Two-electron density-matrix bounds for methyllithium (LiCH₃), (6e, 9o)

The model geometry is C3v, with these bond lengths in Å: Li–C 1.98; each C–H 1.10. Angle: H1–C–H2 106°. H is the Coulomb Hamiltonian of 6 electrons in the 9 natural orbitals of a ¹A′ CASSCF/cc-pVDZ solution, with 3 inner orbitals (3 a′) kept full. This finite model is defined by its integrals in double precision, and its lower bounds say nothing about the continuum.

Orbitals (Cs labels; main atomic weights; outer means beyond the valence shells):
1 (a′): σ(C–H); H 1s 42%, C 2p 39%
2 (a′): σ(C–H1); C 2p 54%, H1 1s 31%
3 (a″): σ(C–H2, C–H3); C 2p 54%, H2/H3 1s 46%
4 (a′): σ*(C–H); H 1s 50%, C 2s 30%
5 (a′): σ*(C–H1); C 2p 43%, H1 1s 34%
6 (a″): σ*(C–H2, C–H3); H2/H3 1s 51%, C 2p 43%
7 (a″), 8 (a′), 9 (a′): outer

The determinant Φ with occupations |222000000⟩ lies at −47.0204 hartree. E is H's lowest singlet eigenvalue, in millihartree (mEh) from there, and −E will be called the correlation energy. How closely does each positivity condition bound E, and what does it forbid?

Energy bounds are rounded outwards (lower ones down, upper ones up). The gaps and percentages that follow come from the printed numbers, and are rounded down where marked ≥.

⟨H⟩ is linear in the one- and two-electron density matrices (the moments), so its minimum under conditions that every state obeys is a lower bound, here certified in interval arithmetic. The minimizing moments are called the optimum. With annihilators a, occupations n = a†a and their total N, ⟨B†B⟩ ≥ 0 for any linear combination B of monomials aa (D), a†a† (Q) or a†a (G). For aaa (T1) or a†aa (T2), the three-electron terms cancel in ⟨B†B + BB†⟩ ≥ 0. The moments are spin-invariant, and obey the sum rules ⟨X(N − 6)⟩ = ⟨XS_z⟩ = 0 for X = 1 or a†a. So the 6 electrons form 6 singlet and 9 triplet pairs, and the 12 holes 21 and 45. The 918 distinct moments fill blocks of these sizes.
operators | A′ | A″
D, Q, spin 0 | 27 | 18
D, Q, spin 1 | 18 | 18
G, spin 0 | 45 | 36
G, spin 1 | 45 | 36
T1, spin 1/2 | 124 | 116
T1, spin 3/2 | 38 | 46
T2, spin 1/2 | 378 | 351
T2, spin 3/2 | 162 | 162

H couples Φ by V = 134 mEh to a function with occupations |112110000⟩ that lies Δ = 1958 above it, so those two alone reach about Δ/2 − √(V² + Δ²/4) = −9.1. Full CI (1,292 ¹A′ functions) gives a state Ψ with the leading weights |222000000⟩ 0.960, |112110000⟩ 0.0046, |121101000⟩ 0.0046, |220002000⟩ 0.0039, |202020000⟩ 0.0039, |022200000⟩ 0.0033 and occupations 1.976, 1.971, 1.971, 0.022, 0.020, 0.020, 0.008, 0.008, 0.005. Ψ proves E ≤ −80.2820 and is numerically exact, so a lower bound's gap to that is its own slack. Among cheaper upper bounds, CISD (102 functions) gives −77.7, CISDT (394 functions) gives −78.1 and CISDTQ (879 functions) gives −80.252.

In the ladder, Pauli caps each spin orbital at one electron. An eigenvalue is the least value of a condition's mean square over B with coefficients of norm 1, and the last column has those below −10⁻⁵ of the next two conditions, at each optimum.
conditions | E ≥ | gap | gap over −E | seconds | eigenvalues
D | −1210 | 1129.718 | 1407% | 0.4 | Q −1.2, G −2.8
D+Pauli | −1059 | 978.718 | 1219% | 0.5 | Q −0.94, G −1.7
DQ | −353 | 272.718 | 340% | 0.8 | G −0.70, T1 −0.14
DG | −91.16 | 10.878 | 14% | 1.1 | Q −0.023, T1 −0.021
DQG | −89.13 | 8.848 | 11% | 1.6 | T1 −0.0032, T2 −0.0049
DQG+T1 | −86.22 | 5.938 | 7.4% | 2.2 | T2 −0.0035
DQG+T2 | −80.4660 | 0.1840 | 0.23% | 18 | –
DQG+T1+T2 | −80.4660 | 0.1840 | 0.23% | 20 | –

D alone lets orbital 1 [σ(C–H)] hold 2.84 electrons, and Pauli closes 13% of the D gap.

The D+Pauli optimum violates Q, for example on orbitals 1 [σ(C–H)] and 2 [σ(C–H1)]. Take B₁ = a†₁↑a†₁↓ and B₂ = a†₂↑a†₂↓.
rounded mean of | Ψ | D+Pauli
B₁†B₁ = (1−n₁↑)(1−n₁↓) = 1 − n₁↑ − n₁↓ + n₁↑n₁↓ | 0.005 | 0.473
B₂†B₂ = (1−n₂↑)(1−n₂↓) = 1 − n₂↑ − n₂↓ + n₂↑n₂↓ | 0.008 | 0.252
B₁†B₂ = a₁↓a₁↑a†₂↑a†₂↓ = a†₂↑a†₂↓a₁↓a₁↑ | 0.004 | −0.931
In the last column the cross term's size exceeds the Cauchy–Schwarz limit √(0.473×0.252) = 0.345. For B = B₁ + B₂, ⟨B†B⟩ = 0.473 + 0.252 − 2×0.931 = −1.137, against 0.021 in Ψ. In all, Q closes 72% of the D+Pauli gap. Imposing this 2×2 block alone gives E ≥ −1039, or 2.8% of the gain from Q. All of Q on these 2 orbitals gives E ≥ −934, or 18% of that gain.

The DQ optimum violates G, for example on orbitals 1 [σ(C–H)], 3 [σ(C–H2, C–H3)], 4 [σ*(C–H)] and 6 [σ*(C–H2, C–H3)]. Take B₁ = a†₄↓a₁↓, B₂ = a†₁↑a₄↑ and B₃ = a†₃↓a₆↓.
rounded mean of | Ψ | DQ
B₁†B₁ = n₁↓(1−n₄↓) = n₁↓ − n₁↓n₄↓ | 0.985 | 0.939
B₂†B₂ = (1−n₁↑)n₄↑ = n₄↑ − n₁↑n₄↑ | 0.008 | 0.056
B₃†B₃ = (1−n₃↓)n₆↓ = n₆↓ − n₃↓n₆↓ | 0.008 | 0.044
B₁†B₂ = a†₁↓a₄↓a†₁↑a₄↑ = a†₁↑a†₁↓a₄↓a₄↑ | −0.058 | −0.229
B₁†B₃ = a†₁↓a₄↓a†₃↓a₆↓ = a†₁↓a†₃↓a₆↓a₄↓ | 0.014 | 0.189
B₂†B₃ = a†₄↑a₁↑a†₃↓a₆↓ = −a†₃↓a†₄↑a₆↓a₁↑ | −0.003 | 0.000
For B = B₁ + 2B₂ − 2B₃, the last column gives ⟨B†B⟩ = 0.939 + 4×0.056 + 4×0.044 − 4×0.229 − 4×0.189 − 8×0.000 = −0.333, against 0.785 in Ψ. In all, G closes 97% of the DQ gap. Imposing this 3×3 block alone gives E ≥ −346, or 2.7% of the gain from G. All of G on these 4 orbitals gives E ≥ −311, or 16% of that gain.

The DG optimum violates Q, for example on orbitals 1 [σ(C–H)], 2 [σ(C–H1)], 4 [σ*(C–H)] and 5 [σ*(C–H1)]. Take B₁ = a†₅↑a†₅↓, B₂ = a†₄↑a†₄↓, B₃ = a†₂↑a†₂↓ and B₄ = a†₁↑a†₁↓.
rounded mean of | Ψ | DG
B₁†B₁ = (1−n₅↑)(1−n₅↓) = 1 − n₅↑ − n₅↓ + n₅↑n₅↓ | 0.9852 | 0.9859
B₂†B₂ = (1−n₄↑)(1−n₄↓) = 1 − n₄↑ − n₄↓ + n₄↑n₄↓ | 0.9829 | 0.9848
B₃†B₃ = (1−n₂↑)(1−n₂↓) = 1 − n₂↑ − n₂↓ + n₂↑n₂↓ | 0.0076 | 0.0085
B₄†B₄ = (1−n₁↑)(1−n₁↓) = 1 − n₁↑ − n₁↓ + n₁↑n₁↓ | 0.0049 | 0.0063
B₁†B₂ = a₅↓a₅↑a†₄↑a†₄↓ = a†₄↑a†₄↓a₅↓a₅↑ | 0.0028 | 0.0058
B₁†B₃ = a₅↓a₅↑a†₂↑a†₂↓ = a†₂↑a†₂↓a₅↓a₅↑ | −0.0629 | −0.0760
B₁†B₄ = a₅↓a₅↑a†₁↑a†₁↓ = a†₁↑a†₁↓a₅↓a₅↑ | −0.0169 | −0.0328
B₂†B₃ = a₄↓a₄↑a†₂↑a†₂↓ = a†₂↑a†₂↓a₄↓a₄↑ | −0.0236 | −0.0292
B₂†B₄ = a₄↓a₄↑a†₁↑a†₁↓ = a†₁↑a†₁↓a₄↓a₄↑ | −0.0576 | −0.0785
B₃†B₄ = a₂↓a₂↑a†₁↑a†₁↓ = a†₁↑a†₁↓a₂↓a₂↑ | 0.0036 | −0.0017
For B = B₁ + B₂ + 6B₃ + 7B₄, the last column gives ⟨B†B⟩ = 0.9859 + 0.9848 + 36×0.0085 + 49×0.0063 + 2×0.0058 − 12×0.0760 − 14×0.0328 − 12×0.0292 − 14×0.0785 − 84×0.0017 = −0.3664, against 0.7088 in Ψ. In all, Q closes 19% of the DG gap. Imposing this 4×4 block alone gives E ≥ −91.03, or 6.4% of the gain from Q. All of Q on these 4 orbitals gives E ≥ −91.02, or 6.9% of that gain.

The DQG optimum violates T1, for example on orbitals 1 [σ(C–H)], 2 [σ(C–H1)], 3 [σ(C–H2, C–H3)], 4 [σ*(C–H)] and 9 [outer]. Take B₁ = a₉↓a₉↑a₄↑, B₂ = a₄↑a₃↓a₃↑, B₃ = a₄↑a₂↓a₂↑ and B₄ = a₄↑a₁↓a₁↑ (braces are anticommutators).
rounded mean of | Ψ | DQG
{B₁†, B₁} = n₄↑n₉↑n₉↓ + (1−n₄↑)(1−n₉↑)(1−n₉↓) = 1 − n₄↑ − n₉↑ − n₉↓ + n₄↑n₉↑ + n₄↑n₉↓ + n₉↑n₉↓ | 0.98517 | 0.98458
{B₂†, B₂} = n₃↑n₃↓n₄↑ + (1−n₃↑)(1−n₃↓)(1−n₄↑) | 0.01345 | 0.01616
{B₃†, B₃} = n₂↑n₂↓n₄↑ + (1−n₂↑)(1−n₂↓)(1−n₄↑) | 0.01345 | 0.01616
{B₄†, B₄} = n₁↑n₁↓n₄↑ + (1−n₁↑)(1−n₁↓)(1−n₄↑) | 0.00329 | 0.00227
{B₁†, B₂} = [n₄↑ + (1−n₄↑)]a†₉↑a†₉↓a₃↓a₃↑ = a†₉↑a†₉↓a₃↓a₃↑ | −0.01401 | −0.01528
{B₁†, B₃} = [n₄↑ + (1−n₄↑)]a†₉↑a†₉↓a₂↓a₂↑ = a†₉↑a†₉↓a₂↓a₂↑ | −0.01401 | −0.01528
{B₁†, B₄} = [n₄↑ + (1−n₄↑)]a†₉↑a†₉↓a₁↓a₁↑ = a†₉↑a†₉↓a₁↓a₁↑ | −0.01827 | −0.03495
{B₂†, B₃} = [n₄↑ + (1−n₄↑)]a†₃↑a†₃↓a₂↓a₂↑ = a†₃↑a†₃↓a₂↓a₂↑ | 0.00315 | 0.00410
{B₂†, B₄} = [n₄↑ + (1−n₄↑)]a†₃↑a†₃↓a₁↓a₁↑ = a†₃↑a†₃↓a₁↓a₁↑ | 0.00364 | 0.00417
{B₃†, B₄} = [n₄↑ + (1−n₄↑)]a†₂↑a†₂↓a₁↓a₁↑ = a†₂↑a†₂↓a₁↓a₁↑ | 0.00364 | 0.00417
For B = B₁ − 5B₂ − 5B₃ + 26B₄, the last column gives ⟨B†B + BB†⟩ = 0.98458 + 25×0.01616 + 25×0.01616 + 676×0.00227 + 10×0.01528 + 10×0.01528 − 52×0.03495 + 50×0.00410 − 260×0.00417 − 260×0.00417 = −0.14810, against 1.47657 in Ψ. In all, T1 closes 33% of the DQG gap. Imposing this 4×4 block alone gains next to nothing. All of T1 on these 5 orbitals gives E ≥ −89.08, or 1.7% of the gain from T1.

T2 closes 98% of the DQG gap. Its eigenvalue −0.0049 at that optimum belongs to B = 0.28 a†₂↓a₃↓a₃↑ − 0.27 n₄↓a₁↑ − 0.26 n₂↓a₂↑ − 0.26 a†₃↓a₃↑a₂↓ + 0.26 n₃↓a₂↑ + …

The DQG+T1 optimum violates T2, for example on orbitals 1 [σ(C–H)], 2 [σ(C–H1)], 3 [σ(C–H2, C–H3)] and 4 [σ*(C–H)]. Take B₁ = a†₄↓a₄↑a₁↑, B₂ = a†₂↓a₂↑a₁↑ and B₃ = a†₃↓a₃↑a₁↑.
rounded mean of | Ψ | DQG+T1
{B₁†, B₁} = n₁↑n₄↑(1−n₄↓) + (1−n₁↑)(1−n₄↑)n₄↓ = n₄↓ + n₁↑n₄↑ − n₁↑n₄↓ − n₄↑n₄↓ | 0.00336 | 0.00335
{B₂†, B₂} = n₁↑n₂↑(1−n₂↓) + (1−n₁↑)(1−n₂↑)n₂↓ | 0.00449 | 0.00209
{B₃†, B₃} = n₁↑n₃↑(1−n₃↓) + (1−n₁↑)(1−n₃↑)n₃↓ | 0.00449 | 0.00209
{B₁†, B₂} = [n₁↑ + (1−n₁↑)]a†₂↓a†₄↑a₄↓a₂↑ = a†₂↓a†₄↑a₄↓a₂↑ | 0.00061 | 0.00129
{B₁†, B₃} = [n₁↑ + (1−n₁↑)]a†₃↓a†₄↑a₄↓a₃↑ = a†₃↓a†₄↑a₄↓a₃↑ | 0.00061 | 0.00129
{B₂†, B₃} = [n₁↑ + (1−n₁↑)]a†₂↑a†₃↓a₃↑a₂↓ = a†₂↑a†₃↓a₃↑a₂↓ | −0.00168 | −0.00184
For B = B₁ − B₂ − B₃, the last column gives ⟨B†B + BB†⟩ = 0.00335 + 0.00209 + 0.00209 − 2×0.00129 − 2×0.00129 − 2×0.00184 = −0.00131, against 0.00654 in Ψ. In all, T2 closes 97% of the DQG+T1 gap. Imposing this 3×3 block alone gives E ≥ −86.17, or 0.9% of the gain from T2. All of T2 on these 4 orbitals gives E ≥ −86.08, or 2.4% of that gain.

The optima's moments, here and above, are uncertified. In this selection, n with no arrow counts both spins, and S is an orbital's spin.
rounded mean of | Ψ | DQG+T1+T2 | DQG+T1 | DQG | DQ
n₁ | 1.976 | 1.976 | 1.973 | 1.972 | 1.878
n₂, n₃ | 1.971 | 1.971 | 1.968 | 1.967 | 1.853
n₄ | 0.022 | 0.022 | 0.023 | 0.024 | 0.112
n₅, n₆ | 0.020 | 0.020 | 0.021 | 0.022 | 0.089
n₇, n₈ | 0.008 | 0.008 | 0.010 | 0.010 | 0.050
n₉ | 0.005 | 0.005 | 0.006 | 0.006 | 0.027
a†₅↑a†₅↓a₂↓a₂↑ | −0.063 | −0.063 | −0.069 | −0.070 | −0.197
a†₄↑a†₄↓a₁↓a₁↑ | −0.058 | −0.058 | −0.065 | −0.071 | −0.229
a†₈↑a†₈↓a₂↓a₂↑ | −0.036 | −0.036 | −0.045 | −0.042 | −0.131
S₁·S₄ | −0.004 | −0.004 | −0.004 | −0.002 | 0.000

So −80.4660 ≤ E ≤ −80.2820. CISD provably holds at least 77.7/89.13 ≥ 87.1% of the correlation energy by DQG, and 77.7/80.4660 ≥ 96.5% by DQG+T1+T2.